Bounds on the magnetization curve of the spin-3/2 Heisenberg antiferromagnet on the honeycomb lattice

Spins 3/2 sit on the infinite honeycomb lattice. Its 2D cell has two sites (A1, A2), and A2(−1,0) is A2 shifted by (−1,0) cells. Each cell's three bonds are equivalent, with J = 1: A1–A2, A1–A2(−1,0), A1–A2(0,−1).
H = Σ J Sᵢ·Sⱼ − h Σ Sᶻᵢ counts each bond once, with ħ = 1. Bound the ground-state energy per site e at every h ≥ 0, and the field h* at which all spins become polarized.

Decimal bounds and ranges are rounded outwards (lower ends down, upper ends up). Gaps come from the rounded bounds.

Let c be the mean of ⟨S·S⟩ over the bonds, and m that of ⟨Sᶻ⟩. Then e = (3/2)c − hm. A piece with total spin T has Tᶻ ≤ T, so any rising line under its levels, plotted against T, is an operator inequality in Tᶻ. Averaged over the piece's symmetry copies, it holds for these means in any state. S₁, S₂, … are a piece's spins as listed, and a sum of spins shares its letter with its quantum number.

The bond A1–A2 has levels −15/4, −11/4, −3/4, 9/4 at T = 0, 1, 2, 3, so c ≥ max[−15/4, 2m − 15/4, 4m − 19/4, 6m − 27/4].
(a) On the three-arm star {A1, A2, A2(−1,0), A2(0,−1)}, K = S₂+S₃+S₄ and T = S₁+K give S₁·K = (1/2)T(T+1) − (1/2)K(K+1) − 15/8. Its lowest level for each T is −15/4, −21/4, −27/4, −33/4, −17/4, 3/4, 27/4 at T = 0, 1, 2, 3, 4, 5, 6, and Tᶻ averages to 4m. So
  3c ≥ max[−33/4, 16m − 81/4, 20m − 97/4, 24m − 117/4].

Minimizing e under these, with c ≤ 9/4 and |m| ≤ 3/2, gives a broken line:
h | optimal c | optimal m | e ≥
0 to 6 | −11/4 | 1/2 | −33/8 − (1/2)h
6 to 9 | −3/4 | 1 | −9/8 − h
above 9 | 9/4 | 3/2 | 27/8 − (3/2)h
As e is concave in h, and its slope is at least −3/2, only the corners need proof, each by a positive combination of the inequalities:
  h = 0: e = (3/2)c ≥ −33/8
  h = 6: e = (3/2)(c − 4m) ≥ −57/8
  h = 9: e = (3/2)(c − 6m) ≥ −81/8

Trial states give upper bounds. In the cone state the spins have azimuth 0° at A1, 180° at A2 in every cell, and one polar angle θ. So e ≤ −(27/8) sin²θ + (27/8) cos²θ − (3/2)h cos θ, which is least at cos θ = (1/9)h, up to 1.
State 1 has A1 down and the rest up: c = −9/4 and m = 0, so e ≤ −27/8.
State 2 has all spins up: c = 9/4 and m = 3/2, so e ≤ 27/8 − (3/2)h.

The pieces are added one at a time below. Gaps are relative to 3.375, the size of the trial energy at h = 0. The last column is what the inequalities allow once e is at most the trial energy, before that is rounded.
h | e ≥ from bonds | with (a) | e ≤ | gap | m over its saturated value
0 | −5.625 | −4.125 | −3.375 (state 1) | 22% | ≤ 0.42
2 | −5.625 | −5.125 | −3.708 (cone) | 42% | ≤ 0.57
4 | −6.125 | −6.125 | −4.708 (cone) | 42% | 0.09 to 0.73
6 | −7.125 | −7.125 | −6.375 (cone) | 22% | 0.25 to 0.84
8 | −9.125 | −9.125 | −8.708 (cone) | 12% | 0.52 to 0.95

Above h = 9 the lower bound equals the polarized state's energy, so h* ≤ 9. The cone is lower than that state up to h = 9. So h* = 9 exactly.